Casimir inequalities for a spin-1 Heisenberg strip with three sites, two pentagons and two hexagons per cell

Each cell n ∈ ℤ has spins aₙ, bₙ and cₙ of length 1 (ħ = 1), and

H = Σₙ [−aₙ·cₙ − aₙ·bₙ₊₁ − bₙ·cₙ₊₁ − bₙ·bₙ₊₁ + 2 cₙ·aₙ₊₂].

Bound the ground-state energy per cell, e, in exact rationals by adding angular momenta.

Bounds are rounded outwards (lower ones down, upper ones up), but a fraction's decimal after ≈ is rounded to the nearest. The gap and percentages come from the printed bounds.

Averaged over n, let x = ⟨aₙ·cₙ⟩, y = ⟨aₙ·bₙ₊₁ + bₙ·cₙ₊₁⟩/2, z = ⟨bₙ·bₙ₊₁⟩ and u = ⟨cₙ·aₙ₊₂⟩, so that e = −x − 2y − z + 2u. A block here is two groups of spins, with one coupling inside each and one between them. The pairs in a group of total length A add up to [A(A + 1) − Σs(s + 1)]/2, and groups of lengths A ≥ B have a scalar product in [−B(A + 1), AB]. A block's lowest level, averaged over its images under the lattice's symmetries, is a linear inequality on the means, and a linear program combines these.

Single bonds give x ≤ 1, y ≤ 1, z ≤ 1 and u ≥ −2, so e ≥ −1 − 2 − 1 − 4 = −8. Such blocks of three, four, five or six gain nothing in x, y, z and u alone.

Bring in the uncoupled p = ⟨bₙ·aₙ₊₁ + cₙ·bₙ₊₁⟩/2, which must cancel in the end:
- With c₁ + b₂ of length 0, 1 or 2, −2 a₁·(c₁ + b₂) + c₁·b₂ is at least 0 − 2 = −2, −2 − 1 = −3 or −4 + 1 = −3, so −2x − 2y + p ≥ −3.
- With c₁ + a₃ of length 0, 1 or 2, −b₂·(c₁ + a₃) + c₁·a₃ is at least 0 − 2 = −2, −1 − 1 = −2 or −2 + 1 = −1, so u − 2p ≥ −2.
Then e = (1/2)(−2x − 2y + p) − y − z + (7/4)u + (1/4)(u − 2p) ≥ −3/2 − 1 − 1 − 7/2 − 1/2 = −15/2 = −7.5. An optimal point is x = 1/2, y = 1, z = 1, u = −2, p = 0.

Bring in the uncoupled q = ⟨aₙ·bₙ + bₙ·cₙ⟩/2, which must cancel in the end:
- With a₁ + b₁ and c₁ + b₂ of lengths (0, 0), (0, 1), (0, 2), (1, 0), (1, 1), (1, 2), (2, 0), (2, 1) or (2, 2), −3 (a₁ + b₁)·(c₁ + b₂) + a₁·b₁ + 3 c₁·b₂ is at least −8, −5, 1, −7, −7, −4, −5, −8 or −8, so −3x − 3y − 3z + 3p − 2q ≥ −8.
- With a₁ + b₁ of length 0, 1 or 2, −2 b₂·(a₁ + b₁) + a₁·b₁ is at least 0 − 2 = −2, −2 − 1 = −3 or −4 + 1 = −3, so −2y − 2z + q ≥ −3.
Then e = (1/7)(−3x − 3y − 3z + 3p − 2q) + (2/7)(−2x − 2y + p) − (3/7)y + (2/7)(−2y − 2z + q) + (23/14)u + (5/14)(u − 2p) ≥ −8/7 − 6/7 − 3/7 − 6/7 − 23/7 − 5/7 = −51/7 ≈ −7.2857. An optimal point is x = 1/2, y = 1, z = 11/14, u = −2, p = 0, q = 4/7.

All two-group blocks of up to six among nine consecutive spins (ordered a₁, b₁, c₁, a₂, …), with 16 unknowns, give e ≥ −385/54 ≈ −7.1296 from 9 inequalities, a separate certificate that is not printed. The uncoupled p and q were picked with hindsight, by trying subsets of the means in this program's certificate.

From above, take products of blocks in which two groups at full length are coupled to their least total spin. The projection theorem gives the moments, and a bond between blocks has their product. Periods of 1, 2 and 3 cells were searched.
- Single spins, repeated every three cells: point a₁, c₁, c₃ up and b₁, a₂, b₂, c₂, a₃, b₃ down. Then x = (2×1 − 1)/3 = 1/3, y = (−3×1 + 3×1)/6 = 0, z = 1 and u = −1, so e ≤ −10/3 ≈ −3.3333.
- Pairs, repeated every cell: couple c₁ with a₃ to a singlet, so that ⟨c₁·a₃⟩ = −2; point b₁ up. Then x = 0, y = 0, z = 1 and u = −2, so e ≤ −5.
- Up to five spins: nothing lower was found.

Numerically, locally translation-invariant density matrices on 7 spins certify e ≥ −6.635 (0.3 s for the best cluster tried), and a matrix-product state of bond dimension 32 certifies e ≤ −5.647 (3 s). The gap between the rational bounds −385/54 (from all two-group blocks) and −5 is 2.13, about 38% of |e| ≈ 5.647.

The matrix-product state has x = 0.412, y = 0.397, z = 0.881, u = −1.780, p = 0.069 and q = 0.264 (uncertified). Its excess over −51/7, which includes its own error, is the sum of each inequality's slack times its multiplier:

inequality | slack | multiplier | product
−3x − 3y − 3z + 3p − 2q ≥ −8 | 2.609 | 1/7 | 0.373
−2x − 2y + p ≥ −3 | 1.451 | 2/7 | 0.415
y ≤ 1 | 0.603 | 3/7 | 0.258
−2y − 2z + q ≥ −3 | 0.708 | 2/7 | 0.202
u ≥ −2 | 0.220 | 23/14 | 0.361
u − 2p ≥ −2 | 0.082 | 5/14 | 0.029

These products, from the rounded means, add up to 1.638.